Weighted clusters for the SU(3) Heisenberg model on the simplex-decorated CdSO₄ net, J = (1, 1, 1, 1, 1)

SU(3) spins, each with three colours, sit on the infinite CdSO₄ net with every site replaced by a fully connected group of sites, one for each of its bonds. Its 3D cell has eight sites (A1 to A4, B1 to B4), and A2(1,0,0) is A2 shifted by (1,0,0) cells. Each cell's 16 bonds form five symmetry classes:
class 1, J₁ = 1: A1–B1, A1–B2, A2–B1, A2–B2, A3–B3, A3–B4, A4–B3, A4–B4 (making squares)
class 2, J₂ = 1: A1–A2, A3–A4 (making dimers)
class 3, J₃ = 1: B1–B2, B3–B4 (making dimers)
class 4, J₄ = 1: A1–A2(1,0,0), A3–A4(0,−1,0) (making dimers)
class 5, J₅ = 1: B1–B3, B2–B4(0,0,1) (making dimers)
H = Σ J Pᵢⱼ counts each bond once. Pᵢⱼ swaps two sites' colours. Bound the ground-state energy per site, e.

Bounds are rounded outwards (lower ones down, upper ones up). Unless stated otherwise, gaps and percentages come from the printed numbers.

Let p₁, p₂, p₃, p₄, p₅ be the means of ⟨P⟩ over each class. Then e = p₁ + 0.25 p₂ + 0.25 p₃ + 0.25 p₄ + 0.25 p₅. The contents of Young diagrams with at most three rows show 2p₁ + p₂ + p₄ ≥ −2 on a four-arm star (A1, A2, B1, B2, A2(1,0,0)) and 2p₁ + p₃ + p₅ ≥ −2 on a four-arm star (B1, A1, A2, B2, B3). Multiplying by 0.25 and 0.25 and summing gives e ≥ −1.0000.

Any state bounds e from above. These repeat a unit along the given cell vectors, perhaps with commuting or disjoint gates on top, so that interval arithmetic can evaluate them on the infinite lattice.
optimized unit | repeated by | e ≤
16 unentangled spins | (1,1,0) (1,0,−1) (1,−1,0) | 0.1667
two 8-site clusters | (1,1,0) (1,0,−1) (1,−1,0) | −0.5 + 10⁻⁶
one 8-site cluster joined by two 3-site and one 2-site gate | (1,0,0) (0,1,0) (0,0,1) | −0.5003

For Anderson's cluster bound, spread one cell's total couplings, 8 for p₁, 2 for p₂, 2 for p₃, 2 for p₄ and 2 for p₅, over the matching terms in a cluster, to make an operator W. Averaged over its symmetry copies, ⟨W⟩ = 8e in the ground state, so e ≥ λ/8 for its lowest eigenvalue λ. The weights can be tuned, and other terms added with weights that cancel over equivalent places, since neither changes that average. These are four of 20 clusters tried with tuned weights, each the best trade-off of bound and simplicity in its size range, except II, picked as a weaker contrast:
I, a tetrahedron with its four neighbours: A1, A2, B1, B2, A1(−1,0,0), A2(1,0,0), B3, B4(0,0,1)
II, B1 with its four neighbours and three further sites: B1, B3, B2, B4, A1, A2, A1(−1,0,0), A2(1,0,0)
III, a tetrahedron with its four neighbours and two further sites: A1, A2, B1, B2, A1(−1,0,0), A2(1,0,0), B3, B4(0,0,1), B4, B3(0,0,1)
IV, A1 with its four neighbours and six further sites: A1, A2(1,0,0), A2, A1(−1,0,0), A1(1,0,0), B1, B2, B1(1,0,0), B2(1,0,0), B3, B4(0,0,1)

The table has certified lower bounds on e, with the number of free weights in brackets. The gap is from a row's best bound to the best trial state's energy, relative to 1.1670, that state's depth below the infinite-temperature energy 2/3.
cluster | sites | bonds by class | equal weights | tuned weights | added pair terms | added three-site terms | gap | seconds
I | 8 | 4+1+1+2+2 | −0.6612 | none free | none free | none free | 14% | 0.1
II | 8 | 4+1+2+2+1 | −0.9248 | −0.6910 (2) | −0.6799 (4) | −0.6762 (10) | 15% | 0.7
III | 10 | 4+1+3+2+2 | −0.8990 | −0.6612 (1) | −0.6602 (2) | not run | 14% | 1
IV | 11 | 8+2+2+2+2 | −0.7491 | −0.6477 (6) | −0.6465 (13) | not run | 13% | 11
On IV, tuned weights close 41% of the gap from −0.7491 and added pair terms 0.48%.

Number the sites of IV from 1 to 11. Each row's terms share its weight evenly.
for | terms | equal weight | mean in a ground state of that W | tuned weight
p₁ | 1–6, 1–7 | 2 | −0.004 | 3.56
p₁ | 2–8, 2–9 | 2 | 0.333 | 0.68
p₁ | 3–6, 3–7 | 2 | −0.004 | 3.38
p₁ | 5–8, 5–9 | 2 | −1.000 | 0.38
p₂ | 1–3 | 1 | −0.439 | 1.67
p₂ | 2–5 | 1 | 0.333 | 0.33
p₃ | 6–7 | 1 | −0.439 | 1.81
p₃ | 8–9 | 1 | −1.000 | 0.19
p₄ | 1–2 | 1 | −0.774 | 1.35
p₄ | 3–4 | 1 | −0.774 | 0.65
p₅ | 6–10, 7–11 | 2 | −0.774 | 2
Equal weights let p₁ be −1.000 on 5–8 but 0.333 on the equivalent 2–8. Tuning gives these two terms the weights 0.19 and 0.34, and both means become −0.348 in a mixture of the tuned W's lowest states. For the Young diagrams [5,3,3], [4,4,3], [5,4,2], [6,3,2], [5,5,1], W's lowest levels are −5.1830, −5.1817, −5.1072, −4.9851, −4.5364, and no other sector goes below the least of them. With these rounded weights, interval Cholesky factorization proves W ≥ −5.1830, so e ≥ −0.6479. The table's −0.6477 comes from a separate certificate, with the weights tuned to seven decimals.

That optimum still tells apart operators that the lattice makes equivalent. Added terms equalize the sets (a), (b) and (c) in turn, each the best of up to four tried, using four of the seven further free weights.
set | added terms | mean just before its turn | weight
(a) | P on 2–10, 2–11 | 0.343 | 0.115
(a) | P on 4–10, 4–11 | 0.248 | −0.115
(b) | P on 1–4 | 0.587 | 0.038
(b) | P on 1–5 | 0.385 | −0.043
(b) | P on 2–3 | 0.503 | 0.005
(c) | P on 1–10, 1–11 | 0.206 | 0.059
(c) | P on 3–10, 3–11 | 0.172 | −0.059
The eleven earlier weights are now 3.634, 0.664, 3.341, 0.361, 1.671, 0.329, 1.816, 0.184, 1.349, 0.651, 2. With this rounding, W ≥ −5.1730, so e ≥ −0.6467, a gain of 0.0012. With unrounded weights, the three steps bring 36%, 50% and 14% of the gain. The table's −0.6465 comes from a separate certificate, with all 13 free weights tuned to seven decimals.

The best lower bound is the table's entry for IV with added pair terms, whose certificate isn't printed. So −0.6465 ≤ e ≤ −0.5003, which is 0.6670 to 0.8132 below the unentangled state's 0.1667.
uncertified mean | optimum of cluster IV | best trial state | difference × coefficient in e
p₁ | −0.3319 | −0.3237 | 0.0082
p₂ | 0.0215 | −0.9231 | −0.2362
p₃ | −0.1998 | 0.2707 | 0.1176
p₄ | −0.5273 | 0.2659 | 0.1983
p₅ | −0.5525 | −0.3202 | 0.0581
The last column adds up to 0.1460, which differs from cluster IV's gap of 0.1462 owing to rounding.

Reusing cluster I, without added terms, at other values of J₂ gives these bounds, beside some of its uncertified means:
J₂ | e ≥ | p₂
0.25 | −0.8018 | 0.95
0.5 | −0.7429 | 0.93
0.75 | −0.6861 | 0.88
1.25 | −0.7070 | −0.86
1.5 | −0.7636 | −0.93
2 | −0.8830 | −0.97